Ground-state positivity for the XY model in a field on a single bond

Each site has a spin ½ with Pauli matrices X, Y, Z, and a string is a product of these. Without a trial state, bound ⟨O⟩ from below in every ground state, for
  (a) H = 4X₁X₂ + Y₁Y₂ − 5Z₁ − 5Z₂
    O = −X₁X₂
  (b) H = −X₁X₂ − 3Y₁Y₂ − 2Z₁ − 2Z₂
    O = Z₂

Lower bounds are rounded down. Percentages come from the rounded numbers as printed.

(a) No operator A can lower a ground state's energy E₀, so ⟨A†[H, A]⟩ = ⟨A†(H − E₀)A⟩ ≥ 0. Write Re for the Hermitian part. A commutator with H has mean 0 in any eigenstate. Take
  A₁ = 3Z₁ + iY₁X₂
    [H, A₁] = −24iY₁X₂ − 8Z₁ + 6iX₁Y₂ + 2Z₂ − 10X₁X₂ + 10Y₁Y₂
    Re(A₁†[H, A₁]) = −48 − 80X₁X₂ − 20Y₁Y₂ + 12Z₁Z₂ + 10Z₁ + 10Z₂
  i[H, Y₁X₂]/2 = −4Z₁ + Z₂ − 5X₁X₂ + 5Y₁Y₂, whose mean is 0
  i[H, X₁Y₂]/2 = −4Z₂ + Z₁ + 5Y₁Y₂ − 5X₁X₂, whose mean is 0
Let W = 7Re(A₁†[H, A₁]) + 14(i[H, Y₁X₂]/2) + 18(i[H, X₁Y₂]/2), and compare it with O term by term:
operator | coefficient in W | in 720·O
X₁X₂ | 7·(−80) + 14·(−5) + 18·(−5) = −720 | −720
Y₁Y₂ | 7·(−20) + 14·5 + 18·5 = 20 | 0
Z₁Z₂ | 7·12 = 84 | 0
Z₁ | 7·10 + 14·(−4) + 18 = 32 | 0
Z₂ | 7·10 + 14 + 18·(−4) = 12 | 0
1 | 7·(−48) = −336 | 0
So 720·O = W + 336 − 20Y₁Y₂ − 84Z₁Z₂ − 32Z₁ − 12Z₂. As ⟨W⟩ ≥ 0 and no string's mean exceeds 1 in size, ⟨O⟩ ≥ (336 − 20 − 84 − 32 − 12)/720 = 47/180 ≥ 0.2611.

Numerically (uncertified) the mean is 0.287, of which the bound proves 91%.

(b) Squares have nonnegative means in any state. Take
  A₁ = 9Y₂ − 8iX₂ − 4iX₁Z₂
    [H, A₁] = −18iX₁Z₂ − 24Y₂ + 32Y₁Z₂ + 36iX₂
    Re(A₁†[H, A₁]) = −432 + 66X₁X₂ + 256Y₁Y₂ − 128Z₁ + 516Z₂
  A₂ = 4 − 7Z₂ − 6X₁X₂ − 8iY₁X₂
    A₂†A₂ = 165 − 56Z₂ − 48X₁X₂ − 112Y₁Y₂ − 96Z₁
  i[H, X₁Y₂]/2 = Z₂ − 3Z₁ + 2Y₁Y₂ − 2X₁X₂, whose mean is 0
  i[H, Y₁X₂]/2 = Z₁ − 3Z₂ − 2X₁X₂ + 2Y₁Y₂, whose mean is 0
Let W = 9Re(A₁†[H, A₁]) + 18A₂†A₂ − 761(i[H, X₁Y₂]/2) + 626(i[H, Y₁X₂]/2):
operator | in W | in 997·O
Z₂ | 9·516 + 18·(−56) − 761 + 626·(−3) = 997 | 997
X₁X₂ | 9·66 + 18·(−48) − 761·(−2) + 626·(−2) = 0 | 0
Y₁Y₂ | 9·256 + 18·(−112) − 761·2 + 626·2 = 18 | 0
Z₁ | 9·(−128) + 18·(−96) − 761·(−3) + 626 = 29 | 0
1 | 9·(−432) + 18·165 = −918 | 0
So 997·O = W + 918 − 18Y₁Y₂ − 29Z₁. Thus ⟨O⟩ ≥ (918 − 18 − 29)/997 = 871/997 ≥ 0.8736.

Numerically the mean is 0.894, of which the bound proves 98%.